Weighted Anderson clusters for a spin-½ Heisenberg strip with four sites, one triangle and two squares per cell

Each cell n ∈ ℤ has spins aₙ, bₙ, cₙ and dₙ of length ½ (ħ = 1), and

H = Σₙ [aₙ·bₙ + aₙ·cₙ + aₙ·dₙ + dₙ·aₙ₊₁ + bₙ·cₙ + bₙ·aₙ₊₁ + cₙ·bₙ₊₁].

Bound the ground-state energy per cell, e, by sharing each coupling among its copies in a finite cluster, equally and then optimally.

Gaps come from the printed, rounded bounds.

If the translates of K add up to H, then e is at least K's lowest level. All bounds are verified and rounded outwards. On the consecutive sites a₁, b₁, c₁, d₁, a₂, b₂ (written a₁…b₂), equal shares give

K = (1/2) (a₁·b₁ + a₂·b₂) + a₁·c₁ + a₁·d₁ + d₁·a₂ + b₁·c₁ + b₁·a₂ + c₁·b₂.

The sectors of K begin at −2.7032 for total spin 0 (5 multiplets), −2.078 for 1 (9), −0.467 for 2 (5) and 1.75 for 3 (1). So e ≥ −2.704.

On b₁…d₂, equal shares give

K = a₂·b₂ + a₂·c₂ + a₂·d₂ + d₁·a₂ + (1/2) (b₁·c₁ + b₂·c₂) + b₁·a₂ + c₁·b₂.

The sectors of K begin at −2.139 for total spin ½ (14 multiplets), −2.395 for 3/2 (14), −1.293 for 5/2 (6) and 1.75 for 7/2 (1). So e ≥ −2.395.

The lowest multiplet has ⟨b₁·c₁⟩ = −0.27 and ⟨b₂·c₂⟩ = 0.08. To first order, moving part of a positive coupling to a copy with a higher mean raises the level. Optimizing and rounding gives

K = a₂·b₂ + a₂·c₂ + a₂·d₂ + d₁·a₂ + 0.25 b₁·c₁ + 0.75 b₂·c₂ + b₁·a₂ + c₁·b₂.

The sectors of K begin at −2.158 for total spin ½, −2.345 for 3/2, −1.285 for 5/2 and 1.75 for 7/2. So e ≥ −2.345.

Matrix-product states of bond dimension χ give e ≤ −1.703 (χ = 2), −1.919 (χ = 4), −2.028 (χ = 8), −2.039 (χ = 16), −2.042 (χ = 32) and −2.047 (χ = 48). For 12 of the 29 clusters tried, picked by their results, the table has the lower bound with equal shares, that level's total spin, and the bound with optimized shares. A gap is the distance to −2.047 as a fraction of |e| ≈ 2.047.

cluster | spins | states | equal shares | total spin | gap | optimized | gap | time
a₁…b₂ | 6 | 64 | −2.704 | 0 | 32% | −2.704 | 32% | 0.02 s
c₁…a₃ | 7 | 128 | −2.323 | ½ | 13% | −2.316 | 13% | 0.04 s
b₁…a₃ | 8 | 256 | −2.435 | 1 | 19% | −2.249 | 9.9% | 0.09 s
a₁…a₃ | 9 | 512 | −2.400 | ½ | 17% | −2.206 | 7.8% | 0.2 s
d₁…a₄ | 10 | 1024 | −2.308 | 1 | 13% | −2.184 | 6.7% | 0.2 s
c₁…a₄ | 11 | 2048 | −2.201 | ½ | 7.5% | −2.139 | 4.5% | 0.2 s
a₁…d₃ | 12 | 4096 | −2.298 | 1 | 12% | −2.132 | 4.2% | 0.6 s
b₁…a₄ | 12 | 4096 | −2.268 | 1 | 11% | −2.121 | 3.6% | 0.6 s
c₁…b₄ | 12 | 4096 | −2.279 | 1 | 11% | −2.138 | 4.4% | 0.6 s
d₁…c₄ | 12 | 4096 | −2.323 | 1 | 13% | −2.171 | 6.1% | 0.9 s
a₁…a₄ | 13 | 8192 | −2.279 | ½ | 11% | −2.109 | 3.0% | 1 s
d₁…a₅ | 14 | 16384 | −2.219 | 1 | 8.4% | −2.105 | 2.8% | 2 s

So −2.105 ≤ e ≤ −2.047. The lower bound comes from the row d₁…a₅, by a separate certificate that is not printed. The cluster d₁…c₄, which cuts a₁·d₁, b₁·a₂, c₁·b₂ on the left and a₄·d₄, b₄·a₅, c₄·b₅ on the right, leaves an optimized gap of 0.124, which is 1.7 times the 0.074 of b₁…a₄, which cuts a₁·b₁, a₁·c₁, a₁·d₁, c₀·b₁ on the left and a₄·b₄, a₄·c₄, a₄·d₄, c₃·b₄ on the right.

On d₁…a₅, the rounded shares below, listed from left to right, prove e ≥ −2.106. This cluster's −2.105 in the table above uses the shares before rounding. At the optimum, some state of the lowest level gives all copies of a term one mean. The means are uncertified.

term | copies' means at equal shares | new shares | common mean at the optimum | trial state
aₙ·bₙ | −0.25, −0.23, −0.11 | 0.03, 0.49, 0.48 | −0.178 | −0.212
aₙ·cₙ | 0.03, −0.04, −0.37 | 0.16, 0.53, 0.31 | −0.059 | −0.002
aₙ·dₙ | −0.51, −0.39, −0.27 | 0.14, 0.49, 0.37 | −0.400 | −0.457
dₙ·aₙ₊₁ | −0.40, −0.27, −0.37, −0.62 | 0.04, 0.41, 0.5, 0.05 | −0.398 | −0.328
bₙ·cₙ | −0.34, −0.16, −0.08 | 0.08, 0.54, 0.38 | −0.278 | −0.273
bₙ·aₙ₊₁ | −0.42, −0.27, −0.23 | 0.21, 0.51, 0.28 | −0.294 | −0.289
cₙ·bₙ₊₁ | −0.55, −0.63 | 0.48, 0.52 | −0.498 | −0.487

Periodic rings have the uncertified energies per cell −2.1160 for 2 cells (below [−2.105, −2.047]), −2.0432 for 3 (above) and −2.0368 for 4 (above).

With coupling J on cₙ·bₙ₊₁, the cluster b₁…d₂ has these rounded best shares. The upper bounds use χ ≤ 16.

J | equal-share bound | shares of bₙ·cₙ | e ≥ | e ≤
0.25 | −1.965 | 0.44, 0.56 | −1.922 | −1.801
0.5 | −2.088 | 0.25, 0.75 | −2.007 | −1.854
1.5 | −2.736 | 0.25, 0.75 | −2.700 | −2.308
2 | −3.090 | 0.25, 0.75 | −3.062 | −2.620